Choosing moments to bound the energy of a triangular prism in the Hubbard model

The six sites have one orbital each, and the nine bonds are 1–2–3, 4–5–6, 1–3, 1–4, 2–5, 3–6 and 4–6. The Hamiltonian is H = −t Σ hᵢⱼ + U Σ nᵢ↑nᵢ↓, where hᵢⱼ = Σσ (c†ᵢσ cⱼσ + h.c.) hops along a bond. Here t = 1 and U = 6, so energies are in units of t.

E₀ is the lowest energy of this finite lattice model with six electrons. Which of nine families of constraints raise a lower bound on it most cheaply?

Bounds are rounded outwards (lower ones down, upper ones up, after a tiny safety margin that can shift even round values). Unless stated otherwise, gaps and percentages come from the printed numbers.

The one-electron levels are −3, −1, 0 (twice) and 2 (twice), so six free electrons leave an open shell, with two in the two orbitals at 0, at a total of −8.00. With the interaction, the best determinant found, which breaks spin symmetry with |n↑ − n↓| up to 0.90, gives E₀ ≤ −2.2062, and a Lanczos vector of spin 0 over 400 determinants gives E₀ ≤ −2.8640. Their difference, 0.6578, serves as the correlation energy.

A ground state makes the matrix ⟨A†B⟩ positive semidefinite for A, B in any list of operators, and has ⟨A†(Σnᵢ − 6)⟩ = 0, so the least ⟨H⟩ under these conditions is a lower bound. The first list has 1, cᵢσ, nᵢ, nᵢ↑nᵢ↓, cᵢ↑cᵢ↓, the spins Sᵢ and their adjoints. Averaging over spin rotations and the 12 permutations of the sites that preserve H leaves 20 unknown moments, and the bound is −8.0001, which up to rounding is no better than dropping the interaction. No state has the optimal moments found. They make site 1 empty, single and double with probabilities p₀ = 0.000, p₁ = 1.000 and p₂ = 0.000, for which Cauchy–Schwarz limits √(⟨h₁₂⟩² + ⟨h₁₃⟩² + ⟨h₁₄⟩²) to √(8p₁)(√p₀ + √p₂) = 0.00, yet they have √(1.000² + 1.000² + 0.667²) = 1.56.

At site 1 the equations of motion are
  [c₁↑, H] = −c₂↑ − c₃↑ − c₄↑ + 6n₁↓c₁↑,
  [n₁↓c₁↑, H] = 6n₁↓c₁↑ − (n₁↓c₂↑ − S⁻₁c₂↓ + c†₂↓c₁↑c₁↓) − (n₁↓c₃↑ − S⁻₁c₃↓ + c†₃↓c₁↑c₁↓) − (n₁↓c₄↑ − S⁻₁c₄↓ + c†₄↓c₁↑c₁↓).
They suggest some of these nine candidates, each taken together with adjoints, spin-rotated images and i ↔ j:
- Hubbard operators: nᵢ↓cᵢ↑ on the 6 sites
- bond hops: c†ᵢσ cⱼσ′ on the 9 bonds
- spin-dressed electrons: Sᶻᵢcⱼ↑ + S⁻ᵢcⱼ↓ on the 9 bonds
- pair-dressed holes: c†ⱼ↓cᵢ↑cᵢ↓ on the 9 bonds
- electron triples: cᵢ↑cᵢ↓cⱼ↑ on the 9 bonds
- spin-dressed Hubbard operators: Sᶻᵢ(nⱼ↓ − ½)cⱼ↑ + S⁻ᵢ(nⱼ↑ − ½)cⱼ↓ on the 9 bonds
- distant spin dressings: Sᶻᵢcₖ↑ + S⁻ᵢcₖ↓ on the 6 pairs i, k two bonds apart
- distant hops: c†ᵢσ cₖσ′ on the 6 pairs i, k two bonds apart
- three-site density matrices: ρ ⪰ 0 on the 14 connected triples

Each round tries every candidate left. The table gives the share of the remaining gap that it closes, and in brackets the moments that it adds. Of those that close at least 2% and a third of the round's largest share, the best per added moment is kept. A row ends when its family is kept. We stop after six rounds. Figures for sets whose bounds aren't printed use unrounded values.

candidate | round 1 | round 2 | round 3 | round 4 | round 5 | round 6
Hubbard operators | 75% (6)
bond hops | 66% (30) | 1% (28) | 3% (23) | 2% (19) | 5% (19) | 4% (13)
spin-dressed electrons | 0% (25) | 65% (26)
pair-dressed holes | 38% (22) | 6% (26) | 4% (37) | 8% (40) | 4% (55) | 4% (37)
electron triples | 0% (25) | 0% (21) | <0.1% (19) | 0.2% (19) | 0.3% (19) | 0% (9)
spin-dressed Hubbard operators | 0% (29) | 27% (26) | 21% (34) | 42% (46)
distant spin dressings | 0% (14) | 23% (16) | 46% (22)
distant hops | 7% (18) | 0% (17) | 3% (14) | 0.1% (12) | 0.4% (12) | 0% (11)
three-site density matrices | 73% (94) | 41% (88) | 18% (73) | 20% (69) | 37% (54)

round | added | moments | largest block | seconds for the kept set | E₀ ≥ | gap/correlation energy
1 | Hubbard operators | 26 | 4 | 0.04 | −4.1514 | 196%
2 | spin-dressed electrons | 52 | 9 | 0.06 | −3.3116 | 68%
3 | distant spin dressings | 74 | 12 | 0.07 | −3.1040 | 36%
4 | spin-dressed Hubbard operators | 120 | 17 | 0.09 | −3.0026 | 21%
5 | three-site density matrices | 174 | 17 | 0.1 | −2.9518 | 13%
6 | bond hops | 187 | 17 | 0.2 | −2.9483 | 13%

The spin-dressed electrons work together with the Hubbard operators: they raise the bound by under 0.001 in round 1, but by 0.8398 in round 2. Once the Hubbard operators are in, the gain from three-site density matrices falls from 3.724 to 0.526. Leaving one family out of the final set multiplies its gap by 4.7 (Hubbard operators), 3.6 (spin-dressed electrons), 2.5 (distant spin dressings), 2.3 (spin-dressed Hubbard operators), 1.56 (three-site density matrices) and 1.04 (bond hops).

Here are some uncertified moments of the optima found, beside the symmetry-averaged trial state's. Spin correlations are left out where the energy needn't fix them yet.

moment | round 1 | round 2 | round 6 | trial state
⟨n₁↑n₁↓⟩ | 0.063 | 0.067 | 0.063 | 0.056
⟨h₁₂⟩ | 0.740 | 0.634 | 0.536 | 0.455
⟨h₁₄⟩ | 0.664 | 0.643 | 0.666 | 0.719
⟨S₁·S₂⟩ | – | −0.276 | −0.212 | −0.187
⟨S₁·S₄⟩ | – | −0.248 | −0.348 | −0.489

The mean occupations per one-electron orbital, each rounded on its own, are:

level | round 1 | round 2 | round 6 | trial state
−3.000 | 1.899 | 1.815 | 1.774 | 1.753
−1.000 | 1.582 | 1.454 | 1.298 | 1.157
0.000 | 1.049 | 1.075 | 1.113 | 1.162
2.000 | 0.211 | 0.291 | 0.351 | 0.383

With the multipliers checked in interval arithmetic, the families kept give −2.9483 ≤ E₀ ≤ −2.8640. For other values of U, here is the bracket with the first list and Hubbard operators, and the share of it that one more family closes.

U | −8 | −2 | 1 | 2 | 4 | 8 | 16
E₀ ≤ | −26.587 | −11.764 | −6.728 | −5.590 | −3.789 | −2.310 | −1.271
E₀ ≥ | −27.494 | −12.283 | −7.073 | −6.283 | −5.046 | −3.494 | −2.067
bond hops | 0% | <0.1% | 17% | 3% | 1% | 1% | 1%
spin-dressed electrons | 12% | 28% | 68% | 63% | 58% | 71% | 79%
pair-dressed holes | 23% | 20% | 16% | 10% | 6% | 6% | 4%
electron triples | 0% | 0% | 0% | 0% | 0% | 0% | 0%
spin-dressed Hubbard operators | 14% | 13% | 9% | 11% | 16% | 40% | 74%
distant spin dressings | 5% | 17% | 31% | 26% | 22% | 24% | 16%
distant hops | 0% | 0% | 0% | 0% | 0% | 0% | 0%
three-site density matrices | 50% | 47% | 60% | 48% | 39% | 44% | 48%